Magnetization steps of spins 1/2 on a trivalent cage of 4 quadrilaterals and 4 pentagons

All 12 sites have spin s = 1/2. H = Σ J Sᵢ·Sⱼ over 18 bonds:
J = 1 on the path 1–2–…–12, 1–4, 1–7, 2–8, 3–12, 5–11, 6–10, 9–12
Bound the lowest energy E(S) of each total spin. With M the total Sᶻ, which M are provably the ground state's in H − hM?

Bounds on E(S) are rounded outwards (lower ones down, upper ones up), and the largest ε is rounded up. Gaps, steps and percentages come from the printed numbers.

The polarized state has E(6) = 18×0.25 = 4.5. A magnon Σ uᵢS⁻ᵢ lowers this by ε if εuᵢ = Σⱼ J sⱼ(uᵢ − uⱼ). Here Σⱼ J sⱼ is 1.5 on every site, which leads to ε(ε − 1/2)(ε − 3/2)⁴(ε − 2)(ε − 5/2)(ε² − (7/2)ε + 2)² = 0. The largest ε is the top root of ε² − (7/2)ε + 2, just under 2.7808 (2-fold). Magnons are bosons whose hard cores and SᶻSᶻ repulsion (J > 0) only raise the energy, so E(6 − k) ≥ 4.5 − 2.7808k, and ε is the saturation field.

For S = 4, split H − 3M into solvable pieces, whose minima add up to a lower bound. S(A) sums the spins on the sites A, and a ⊗ b → c gives the sizes of two spins and of their sum. M′ is a piece's own M:
  0.5 S₁·S₄ − 0.5M′ is least at 1/2 ⊗ 1/2 → 0: 0.5×(−0.75) − 0.5×0 = −0.375; likewise S₁·S₇, S₂·S₃, S₂·S₈, S₅·S₁₁, S₆·S₁₀, S₉·S₁₀ and S₁₁·S₁₂
  0.5 S₃·S₄ − 0.5M′ is least at 1/2 ⊗ 1/2 → 0: 0.5×(−0.75) − 0.5×0 = −0.375; likewise S₅·S₆, S₇·S₈ and S₉·S₁₂
  S₃·S₁₂ − M′ is least at 1/2 ⊗ 1/2 → 0: −0.75 − 1×0 = −0.75; likewise S₄·S₅, S₆·S₇ and S₈·S₉
  0.5 S(1,3)·S(2,4) − M′ is least at 1 ⊗ 1 → 1: 0.5×(−1) − 1×1 = −1.5; likewise S(1,8)·S(2,7), S(5,10)·S(6,11) and S(9,11)·S(10,12)
Bonds in several pieces get their full J: 2×0.5 = 1 on 1–2, 1–4, 3–4 (and bonds equivalent by symmetry). The pieces' fields total 2×1 + 2×0.5 = 3 on every site. The sum is −8×0.375 − 4×0.375 − 4×0.75 − 4×1.5 = −13.5, so at M = S, E(S) ≥ −13.5 + 3S.

A moment bound minimizes ⟨H⟩ requiring only ⟨O†O⟩ ≥ 0 for spin polynomials O of a given degree (at degree 3, scalars and vectors on connected sites), and that S² acts as S(S+1) in the moments used. From degree 2 it also uses two facts about a sector's lowest state: ⟨[H, Sᵢ·Sⱼ×Sₖ]⟩ = 0, and ⟨[O, [H, O]]⟩ ≥ 0 for O = Σ c Sᵢ·Sⱼ. At S = 4 the sizes are 12 (<0.1 s), 224 (0.3 s) and 796 (1 s) moments. Certified bounds on E(S), with the pieces retuned for each S:
S | multiplets | magnons ≥ | pieces ≥ | degree 1 ≥ | degree 2 ≥ | degree 3 ≥ | trial ≤
5 | 11 | 1.719 | 1.500 | −4.510 | 1.687 | 1.719 | 1.720
4 | 54 | −1.062 | −1.500 | −6.810 | −1.095 | −1.009 | −0.973
3 | 154 | −3.843 | −4.500 | −8.648 | −3.370 | −3.229 | −2.998
2 | 275 | −6.624 | −6.834 | −10.026 | −5.041 | −4.921 | −4.656
1 | 297 | −9.404 | −7.500 | −10.944 | −6.082 | −5.966 | −5.772
0 | 132 | −12.185 | −7.500 | −11.403 | −6.506 | −6.454 | −6.446

Relative to the spectrum's width, about 4.5 + 6.446 = 10.946, the worst gaps to the trial energies are 52% for magnons (at S = 0), 20% for pieces (at S = 2), 57% for degree 1 (at S = 5), 3.5% for degree 2 (at S = 2) and 2.4% for degree 3 (at S = 2).

M = S is lowest wherever its trial energy − hS is below the lower bound − hS′ of every other spin S′. That proves these steps below saturation:
  M = 0 between h = 0 and −5.966 + 6.446 = 0.48
  M = 1 between h = −5.772 + 6.454 = 0.682 and −4.921 + 5.772 = 0.851
  M = 2 between h = −4.656 + 5.966 = 1.31 and −3.229 + 4.656 = 1.427
  M = 3 between h = −2.998 + 4.921 = 1.923 and −1.009 + 2.998 = 1.989
  M = 4 between h = −0.973 + 3.229 = 2.256 and 1.719 + 0.973 = 2.692
  M = 5 between h = 1.72 + 1.009 = 2.729 and 4.5 − 1.72 = 2.78
The widest of these, at M = 0, spans 17% of the saturation field.